Overlapping pair projectors on a graph of six sites and nine bonds

Each site has d states, and Pᵢⱼ projects two sites on the pair state (i,j) = Σₖ|kk⟩/√d. Enclose the lowest eigenvalue E₀ of
  (a) H = −2P₁₂ − 2P₁₃ − 2P₁₄ − 4P₂₄ − 4P₂₅ − 4P₃₄ − 4P₃₅ − 3P₄₅ − 3P₅₆, with d = 3
  (b) H = −P₁₂ − P₁₃ − P₁₄ − P₂₄ − P₂₅ − P₃₄ − P₃₅ − P₄₅ − P₅₆, with d = 3
  (c) H = −P₁₂ − P₁₃ − 3P₁₄ − P₂₄ − P₂₅ − P₃₄ − P₃₅ − 4P₄₅ − 4P₅₆, with d = 3

Bounds, including intermediate ones, are rounded outwards (lower ones down, upper ones up). Percentages come from the rounded numbers as printed.

(a) Giving each term its own lowest eigenvalue, E₀ ≥ −28. Two projectors that share a site obey PP′P = P/d², so their ranges overlap by 1/d. Divide each bond's coupling into weights w for its two ends. Around one site, Σ wP is then at most the top eigenvalue of the Gram matrix with diagonal w and other entries √(ww′)/d. That matrix is diagonal plus rank one, so a number λ, no less than any w, is at least that eigenvalue if Σ w/(dλ − (d − 1)w) ≤ 1. Split −H into the left sides of
  2P₁₂ + 2P₂₄ + (3/2)P₂₅ ≤ 3.09, as 2/5.27 + 2/5.27 + 1.5/6.27 ≤ 0.9983
  2P₁₃ + 2P₃₄ + (3/2)P₃₅ ≤ 3.09, as 2/5.27 + 2/5.27 + 1.5/6.27 ≤ 0.9983
  2P₁₄ + 2P₂₄ + 2P₃₄ + (3/2)P₄₅ ≤ 3.78, as 2/7.34 + 2/7.34 + 2/7.34 + 1.5/8.34 ≤ 0.9973
  (5/2)P₂₅ + (5/2)P₃₅ + (3/2)P₄₅ + 3P₅₆ ≤ 4.87, as 2.5/9.61 + 2.5/9.61 + 1.5/11.61 + 3/8.61 ≤ 0.9980
So E₀ ≥ −14.83.

For an upper bound, take 2a + 2b + c with a = (1,2)(3,4)(5,6), b = (1,3)(2,4)(5,6), c = (1,6)(2,4)(3,5). Two such products, drawn together, form loops, and overlap by d^(loops − pairs). Pᵢⱼ multiplies that by 1 if i and j are an odd number of steps apart on a loop, by 1/d if an even number, and by 1/d² if on different loops. So
  ⟨a|H|a⟩ = −(9 + 19/9) = −100/9
  ⟨a|b⟩ = 1/3, ⟨a|H|b⟩ = −(1/3)(15 + 2/3 + 11/9) = −152/27
  ⟨a|c⟩ = 1/9, ⟨a|H|c⟩ = −(1/9)(23 + 5/3) = −74/27
  ⟨b|H|b⟩ = −(9 + 19/9) = −100/9
  ⟨b|c⟩ = 1/3, ⟨b|H|c⟩ = −(1/3)(13 + 15/9) = −44/9
  ⟨c|H|c⟩ = −(8 + 20/9) = −92/9
and ⟨H⟩ = [4·(−100/9) + 8·(−152/27) + 4·(−74/27) + 4·(−100/9) + 4·(−44/9) − 92/9]/[4 + 8·(1/3) + 4·(1/9) + 4 + 4·(1/3) + 1] = −1572/121 ≤ −12.9917.

Hence −14.83 ≤ E₀ ≤ −12.9917, a gap of 19% of the trial energy's depth below the spectrum's mean (at −28/9). Numerically (uncertified) E₀ ≈ −14.2171, so the upper bound has 67% of the slack.

(b) Term by term, E₀ ≥ −9. Split −H into the left sides of
  (1/2)P₁₂ + (1/2)P₁₃ + (1/2)P₁₄ ≤ 5/6, as 0.5/1.5 + 0.5/1.5 + 0.5/1.5 = 1
  (1/2)P₁₂ + (1/2)P₂₄ + (1/2)P₂₅ ≤ 5/6, as 0.5/1.5 + 0.5/1.5 + 0.5/1.5 = 1
  (1/2)P₁₃ + (1/2)P₃₄ + (1/2)P₃₅ ≤ 5/6, as 0.5/1.5 + 0.5/1.5 + 0.5/1.5 = 1
  (1/2)P₁₄ + (1/2)P₂₄ + (1/2)P₃₄ + (1/2)P₄₅ ≤ 1, as 0.5/2 + 0.5/2 + 0.5/2 + 0.5/2 = 1
  (1/2)P₂₅ + (1/2)P₃₅ + (1/2)P₄₅ + P₅₆ ≤ 1.34, as 0.5/3.02 + 0.5/3.02 + 0.5/3.02 + 1/2.02 ≤ 0.9918
So E₀ ≥ −4.84.

For an upper bound, take 2a + 2b + c with a = (1,2)(3,4)(5,6), b = (1,3)(2,4)(5,6), c = (1,2)(3,5)(4,6). So
  ⟨a|H|a⟩ = −(3 + 6/9) = −11/3
  ⟨a|b⟩ = 1/3, ⟨a|H|b⟩ = −(1/3)(5 + 1/3 + 3/9) = −17/9
  ⟨a|c⟩ = 1/3, ⟨a|H|c⟩ = −(1/3)(4 + 1/3 + 4/9) = −43/27
  ⟨b|H|b⟩ = −(3 + 6/9) = −11/3
  ⟨b|c⟩ = 1/9, ⟨b|H|c⟩ = −(1/9)(7 + 2/3) = −23/27
  ⟨c|H|c⟩ = −(2 + 7/9) = −25/9
and ⟨H⟩ = [4·(−11/3) + 8·(−17/9) + 4·(−43/27) + 4·(−11/3) + 4·(−23/27) − 25/9]/[4 + 8·(1/3) + 4·(1/3) + 4 + 4·(1/9) + 1] = −513/121 ≤ −4.2396.

Hence −4.84 ≤ E₀ ≤ −4.2396, a gap of 19% of the trial energy's depth below the spectrum's mean (at −1). Numerically E₀ ≈ −4.5735, so the upper bound has 56% of the slack.

(c) Term by term, E₀ ≥ −17. Split −H into the left sides of
  P₁₂ + P₁₃ + (3/2)P₁₄ ≤ 2, as 1/4 + 1/4 + 1.5/3 = 1
  (3/2)P₁₄ + P₂₄ + P₃₄ + P₄₅ ≤ 2.3, as 1.5/3.9 + 1/4.9 + 1/4.9 + 1/4.9 ≤ 0.9969
  P₂₅ + P₃₅ + 3P₄₅ + 4P₅₆ ≤ 5.16, as 1/13.48 + 1/13.48 + 3/9.48 + 4/7.48 ≤ 0.9996
So E₀ ≥ −9.46.

For an upper bound, take 2a + b + c with a = (1,4)(2,3)(5,6), b = (1,6)(2,3)(4,5), c = (1,2)(3,4)(5,6). So
  ⟨a|H|a⟩ = −(7 + 10/9) = −73/9
  ⟨a|b⟩ = 1/3, ⟨a|H|b⟩ = −(1/3)(11 + 6/9) = −35/9
  ⟨a|c⟩ = 1/3, ⟨a|H|c⟩ = −(1/3)(9 + 2/3 + 6/9) = −31/9
  ⟨b|H|b⟩ = −(4 + 13/9) = −49/9
  ⟨b|c⟩ = 1/9, ⟨b|H|c⟩ = −(1/9)(14 + 3/3) = −5/3
  ⟨c|H|c⟩ = −(6 + 11/9) = −65/9
and ⟨H⟩ = [4·(−73/9) + 4·(−35/9) + 4·(−31/9) − 49/9 + 2·(−5/3) − 65/9]/[4 + 4·(1/3) + 4·(1/3) + 1 + 2·(1/9) + 1] = −35/4 = −8.75.

Hence −9.46 ≤ E₀ ≤ −8.75, a gap of 10% of the trial energy's depth below the spectrum's mean (at −17/9). Numerically E₀ ≈ −9.2736, so the upper bound has 74% of the slack.